Frustrating spins 1/2 on a 6-site fragment of the triangular lattice

All 6 sites have spin s = 1/2. H = Σ J Sᵢ·Sⱼ over 8 bonds:
J = 1 on 1–2, 1–3, 2–4, 3–4, 4–5, 4–6
J = x on 2–3, 3–5
As x rises from 0, bound the first point x* at which the ground state's total spin changes.

Bounds are rounded outwards (lower ones down, upper ones up), and the intercepts and slopes of the states' lines are rounded up. Percentages come from the printed bounds.

Write H = A + xB. For x ≤ 0, Lieb–Mattis applies to the sublattices {1,4} and {2,3,5,6}, of spins 2×1/2 = 1 and 4×1/2 = 2, so S = 1. Let E be the lowest energy with S = 1, and F that of the other 3 sectors. Certified diagonalization (<0.1 s) gives, at x = 0:
S | multiplets | energy ≥ | slope ⟨B⟩ ≤
0 | 5 | −2.001 | 0.251
1 | 9 | −2.430 | 0.451
2 | 5 | −1.119 | 0.493
3 | 1 | 1.499 | 0.501

Split B into solvable pieces, with S(…) summing spins:
  S₃·S(2,5) ≥ −(1/2)×(1 + 1) = −1
So B ≥ −1. By Weyl, F ≥ −2.001 − x while E's state at x = 0 gives E ≤ −2.429 + 0.451x, so x* ≥ 0.428/1.451 ≥ 0.294.

E and F are concave, so they lie above their chords and below their states' lines ⟨A⟩ + x⟨B⟩. The spin holds while one of E's lines is under F's chords, and has changed once one of F's lines is under E's chords. A coarse scan first finds the spin changed at x = 1, so start there.
x = 1: E ≥ −2.14 with line −1.798 − 0.34x, and F ≥ −2.39 (S = 0) with line −1.607 − 0.781x.
  −2.429 + 0.451x minus F's chord is −0.428 at 0 and 0.412 at 1, so x* ≥ 1×0.428/0.84 ≥ 0.50.
  −1.607 − 0.781x minus E's chord is 0.823 at 0 and −0.248 at 1, so x* ≤ 1×0.823/1.071 ≤ 0.77.
x = 0.6: E ≥ −2.18 with line −2.387 + 0.346x, and F ≥ −2.117 (S = 0) with line −1.785 − 0.552x.
  [0, 0.6] is safe: at worst, at 0.6, −2.179 < −2.117.
  −2.387 + 0.346x minus F's chord is −0.0624 at 0.6 and 0.349 at 1, so x* ≥ 0.6 + 0.4×0.0624/0.4114 ≥ 0.660.
  −1.785 − 0.552x minus E's chord is 0.0638 at 0.6 and −0.197 at 1, so x* ≤ 0.6 + 0.4×0.0638/0.2608 ≤ 0.698.
x = 0.72: E ≥ −2.143 with line −2.33 + 0.261x, and F ≥ −2.189 (S = 0) with line −1.728 − 0.639x.
  −2.387 + 0.346x minus F's chord is −0.0624 at 0.6 and 0.05112 at 0.72, so x* ≥ 0.6 + 0.12×0.0624/0.11352 ≥ 0.6659.
  −1.728 − 0.639x minus E's chord is 0.0686 at 0.6 and −0.04508 at 0.72, so x* ≤ 0.6 + 0.12×0.0686/0.11368 ≤ 0.6725.
x = 0.67: E ≥ −2.1572 with line −2.36 + 0.303x, and F ≥ −2.1574 (S = 0) with line −1.7518 − 0.6052x.
  −2.36 + 0.303x minus F's chord is −0.0612 at 0.6 and 0.00041 at 0.67, so x* ≥ 0.6 + 0.07×0.0612/0.06161 ≥ 0.6695.
  −1.7518 − 0.6052x minus E's chord is 0.06508 at 0.6 and −0.000084 at 0.67, so x* ≤ 0.6 + 0.07×0.06508/0.065164 ≤ 0.6700.

So 0.6695 ≤ x* ≤ 0.6700. The width is 0.075% of the lower end, and Weyl's bound reached 44% of that end. To first order in x, S = 0 would cross at (−2.001 + 2.43)/(0.451 − 0.251) ≈ 2.15. Classical spins start to cant near 0.500. Further diagonalization finds a ground state with S = 0 at x = 0.672, 1, 1.5, 2, 3, 5 and 10.